Bottom of the lowest band, from local energies, in an orthorhombic lattice with space group Pnma

A particle in the infinite continuum has H = −∇² + V, where

V = −C₁ − 1.5 C₂ − 1.5 C₃
C₁ = cos x cos z
C₂ = sin y sin z
C₃ = sin x sin y cos z

The coordinates are the phases bᵢ·r of the cell's reciprocal basis, so ∇² = ∂x² + 1.5∂y² + 0.5∂z², with energies in units of ħ²b₁²/2m. Reciprocal vectors G = (h, j, l) have integer entries, and |G|² = h² + 1.5j² + 0.5l². Bound the least energy E₀, which is measured from V's mean.

Bounds are rounded outwards (lower ones down, upper ones up). Percentages come from the printed numbers.

Term by term V ≥ −(1×1 + 1.5×1 + 1.5×1) = −4, and subdividing the cell proves V ≥ v = −2.35. To improve on E₀ ≥ −2.35, write H = (∇ + ∇S)†·(∇ + ∇S) + ε, with S real and periodic. Here ε = V + ∇²S − |∇S|² is the local energy of exp(−S). The first term is nonnegative and annihilates exp(−S), so min ε ≤ E₀ ≤ max ε (Barta).

Build S from C₁, C₂ and C₃. Each symmetrized wave C below has −∇²C = tC, so its coefficient in ∇Cᵢ·∇Cⱼ is that in CᵢCⱼ times (tᵢ + tⱼ − t)/2.

wave | t | size at most
C₁ | 1.5 | 1
C₂ | 2 | 1
C₃ | 3 | 1
C₄ = cos 2z | 2 | 1
C₅ = sin x sin 2z | 3 | 1
C₆ = cos 2x | 4 | 1
C₇ = cos x sin y sin 2z | 4.5 | 1
C₈ = sin 2x sin y | 5.5 | 1
C₉ = cos 2x cos 2z | 6 | 1
C₁₀ = cos 2y | 6 | 1
C₁₁ = sin 2x sin y cos 2z | 7.5 | 1
C₁₂ = cos 2y cos 2z | 8 | 1
C₁₃ = sin x cos 2y sin 2z | 9 | 1
C₁₄ = cos 2x cos 2y | 10 | 1
C₁₅ = cos 2x cos 2y cos 2z | 12 | 1

C₁² = 1/4 + (1/4) C₄ + (1/4) C₆ + (1/4) C₉, so |∇C₁|² = 3/8 + (1/8) C₄ − (1/8) C₆ − (3/8) C₉
C₁C₂ = (1/2) C₇, so ∇C₁·∇C₂ = −(1/4) C₇
C₁C₃ = (1/4) C₈ + (1/4) C₁₁, so ∇C₁·∇C₃ = −(1/8) C₈ − (3/8) C₁₁
C₂² = 1/4 − (1/4) C₄ − (1/4) C₁₀ + (1/4) C₁₂, so |∇C₂|² = 1/2 − (1/4) C₄ + (1/4) C₁₀ − (1/2) C₁₂
C₂C₃ = (1/4) C₅ − (1/4) C₁₃, so ∇C₂·∇C₃ = (1/4) C₅ + (1/2) C₁₃
C₃² = 1/8 + (1/8) C₄ − (1/8) C₆ − (1/8) C₉ − (1/8) C₁₀ − (1/8) C₁₂ + (1/8) C₁₄ + (1/8) C₁₅, so |∇C₃|² = 3/8 + (1/4) C₄ − (1/8) C₆ + (1/8) C₁₂ − (1/4) C₁₄ − (3/8) C₁₅

For S = s₁C₁ + s₂C₂ + s₃C₃, ε has mean −0.375 s₁² − 0.5 s₂² − 0.375 s₃², and its terms include C₁ times −1 − 1.5 s₁, C₂ times −1.5 − 2 s₂ and C₃ times −1.5 − 3 s₃.

The coefficients −2/3, −0.75 and −0.5 would make ∇²S cancel V. Tuned for a term-by-term estimate, S = −0.37 C₁ − 0.53 C₂ − 0.5 C₃ gives
ε = −0.2855375 − 0.445 C₁ − 0.44 C₂ − 0.0093875 C₄ − 0.1325 C₅ + 0.0483625 C₆ + 0.09805 C₇ + 0.04625 C₈ + 0.0513375 C₉ − 0.070225 C₁₀ + 0.13875 C₁₁ + 0.1092 C₁₂ − 0.265 C₁₃ + 0.0625 C₁₄ + 0.09375 C₁₅.
The waves add up to at most 2.0104 in size, so E₀ ≥ −2.296.

Tuned for the true minimum, S = −0.42 C₁ − 0.44 C₂ − 0.44 C₃ gives
ε = −0.23555 − 0.37 C₁ − 0.62 C₂ − 0.18 C₃ − 0.02205 C₄ − 0.0968 C₅ + 0.04625 C₆ + 0.0924 C₇ + 0.0462 C₈ + 0.06615 C₉ − 0.0484 C₁₀ + 0.1386 C₁₁ + 0.0726 C₁₂ − 0.1936 C₁₃ + 0.0484 C₁₄ + 0.0726 C₁₅.
Subdivision proves −0.835 ≤ ε ≤ 0.72 everywhere.

Since min ε is concave in S, it can be maximized numerically, and then proved by subdivision. The listed waves join S in order of their terms' sizes in the last ε above. The shortfall is measured from the upper end of −0.4779 ≤ E₀ ≤ −0.4778, which Ritz's method and a Schur complement give in 599 fully symmetric functions (the ground state is positive, so it has that symmetry).

waves in S | rounded coefficients of C₁, C₂, C₃ | E₀ ≥ | relative shortfall | time
C₁, C₂ and C₃ | −0.43, −0.43, −0.44 | −0.833 | 74% | 0.1 s
+ C₁₁, C₁₃ | −0.45, −0.55, −0.48 | −0.683 | 43% | 0.3 s
+ C₅, C₇, C₁₂ | −0.44, −0.54, −0.45 | −0.635 | 33% | 0.8 s
+ C₄, C₆, C₈, C₉, C₁₀, C₁₄, C₁₅ | −0.54, −0.63, −0.47 | −0.554 | 16% | 0.4 s
+ 15 more from the previous row's ε | −0.57, −0.67, −0.48 | −0.507 | 6.1% | 0.8 s

Add one wave to C₁, C₂ and C₃ and optimize again, for six of the twelve others. C₅ with a rounded coefficient of −0.051 gives E₀ ≥ −0.729 (removing 29% of the shortfall) and C₁₃ with −0.021 gives −0.723 (31%). C₇, C₁₁, C₁₂ and C₁₅ each remove little or nothing.

Second-order perturbation theory gives −1²×(1/4)/1.5 − 1.5²×(1/4)/2 − 1.5²×(1/8)/3 ≈ −0.5417, which is provably too low, by about 13% of |E₀|.